Two qubits, and two modes with transverse coupling

With Pauli matrices X, Y, Z and untruncated oscillators a and b, in units of a's quantum,
H = 0.25(Z₁ + Z₂) + a†a + 0.5b†b + 0.4X₁(a + a†) + (0.6X₁ + 0.3X₂)(b + b†).
Bound the ground energy E from below, by sums of squares and by constraints on the ground state's moments.

Bounds are rounded outwards (lower ones down, upper ones up). Gaps and percentages come from the printed numbers, unless stated otherwise.

H is real and commutes with Z₁Z₂(−1)^(a†a + b†b). A Ritz state with up to 20 quanta gives E ≤ −1.8249691, which is S ≈ 1.32 below the uncoupled level at −0.500. Dropping the squares A†A with A = 0.4X₁ + a and 0.5A†A with A = 1.2X₁ + 0.6X₂ + b leaves −1.06 + 0.25(Z₁ + Z₂) − 0.72X₁X₂, so E ≥ −1.9366, a gap of 0.085 S.

Any other squares A†A may be dropped too, if what remains acts on the qubits alone. Letting A combine a, a†, b, b† and qubit operators of the same symmetry gives −1.8455, closing 82% of that gap. Further terms in A, the best pair first, with the runners-up in brackets:
X₁X₂b and X₁X₂b†: −1.8313, 94% closed (in their place, the pair with Z₁Z₂b would reach about −1.8366 and that with Y₁Y₂b −1.8371).
Z₁b and Z₁b†: −1.8294, 96% closed (in their place, the pair with iY₁X₂b would reach about −1.8295 and that with iY₁X₂a −1.8299).
iX₁Y₂b and iX₁Y₂b†: −1.8289, 96% closed (in their place, the pair with Z₂b would reach about −1.8290 and that with iY₁X₂a −1.8290).
Z₁a and Z₁a†: −1.8282, 97% closed (in their place, the pair with iY₁X₂a would reach about −1.8282 and that with iY₁X₂b −1.8286).

Allowing every A that is linear in the oscillators is the same as minimizing ⟨H⟩ over moments of degree 2 with all ⟨A†A⟩ ≥ 0, and gives −1.8279. An eigenstate also has ⟨[H, O]⟩ = 0, which that optimum violates. Of the most violated cases, these four gain most, with shares from unrounded bounds:
[H, X₁Z₂b] = −0.6Z₂ − 0.3iX₁Y₂ − 0.5X₁Z₂b + 0.5iY₁Z₂b − 0.6i(X₁Y₂b² + X₁Y₂b†b) has the mean −0.12. Imposed alone, it closes 35% of what is left.
[H, Z₁X₂b] = −0.3Z₁ − 0.6iY₁X₂ − 0.5Z₁X₂b + 0.5iZ₁Y₂b − 0.8i(Y₁X₂ab + Y₁X₂a†b) − 1.2i(Y₁X₂b² + Y₁X₂b†b) has the mean −0.13. Imposed alone, it closes 25% of what is left.
[H, X₁X₂b²] = −0.6X₁b − 1.2X₂b − X₁X₂b² + 0.5i(X₁Y₂b² + Y₁X₂b²) has the mean 0.091. Imposed alone, it closes 14% of what is left.
[H, iY₂b] = −0.3Z₂ − 0.6iX₁Y₂ + 0.5X₂b − 0.5iY₂b − 0.6(Z₂b² + Z₂b†b) has the mean 0.12. Imposed alone, it closes 11% of what is left.
A ground state has ⟨O†[H, O]⟩ ≥ 0 as well, since O cannot lower its energy. The cases that limit the fourth moments are
O = a²: ⟨0.8X₁a†²a + 2a†²a²⟩ ≤ 0.
O = ab: ⟨0.6X₁a†b†a + 0.3X₂a†b†a + 0.4X₁a†b†b + 1.5a†b†ab⟩ ≤ 0.
O = b²: ⟨1.2X₁b†²b + 0.6X₂b†²b + b†²b²⟩ ≤ 0.

In the table O runs over the products whose commutator fits the degree, and ⟨Oᵢ†[H, Oⱼ]⟩ is a positive matrix.
constraints | moments | lower bound | gap/S | time
degree 2: squares | 65 | −1.8279 | 0.0022 | 20 ms
and [H, O] | 65 | −1.82548 | 3.9e-4 | 20 ms
and O†[H, O] | 65 | −1.82547 | 3.8e-4 | 60 ms
degree 4: squares alone | 291 | −1.8279 | 0.0022 | 0.3 s
and O†[H, O] for O = a², ab, b² | 291 | −1.8263 | 0.0010 | 0.2 s
and [H, O] | 291 | −1.82520 | 1.7e-4 | 0.4 s
and O†[H, O] | 291 | −1.8249729* | 2.9e-6 | 2 s
*Proved, but the solver was too inaccurate to tell whether these constraints give more.
Squares of degree 4 alone gain nothing, as their quartic terms cannot cancel. The solver's residuals are bounded with the ground state's ‖aᵏψ‖ ≤ 0.4ᵏ and ‖bᵏψ‖ ≤ 1.8ᵏ, which follow from taking those powers for O. Maximizing ⟨H⟩ under the last row's constraints gives E ≤ −1.82468 with no trial state.

With ⟨H⟩ held below the Ritz bound, the sixth row encloses these moments of the equal mixture of ground states:
moment | first row's optimum (uncertified) | proved
⟨Z₁⟩ | −0.128 | [−0.117, −0.112]
⟨Z₂⟩ | −0.253 | [−0.250, −0.245]
⟨X₁a⟩ | −0.395 | [−0.3955, −0.3947]
⟨X₁b⟩ | −1.756 | [−1.761, −1.753]
⟨X₂b⟩ | −1.714 | [−1.722, −1.713]
⟨a²⟩ | 0.158 | [0.1578, 0.1582]
⟨a†a⟩ | 0.158 | [0.1571, 0.1578]
⟨b†b⟩ | 3.123 | [3.11, 3.14]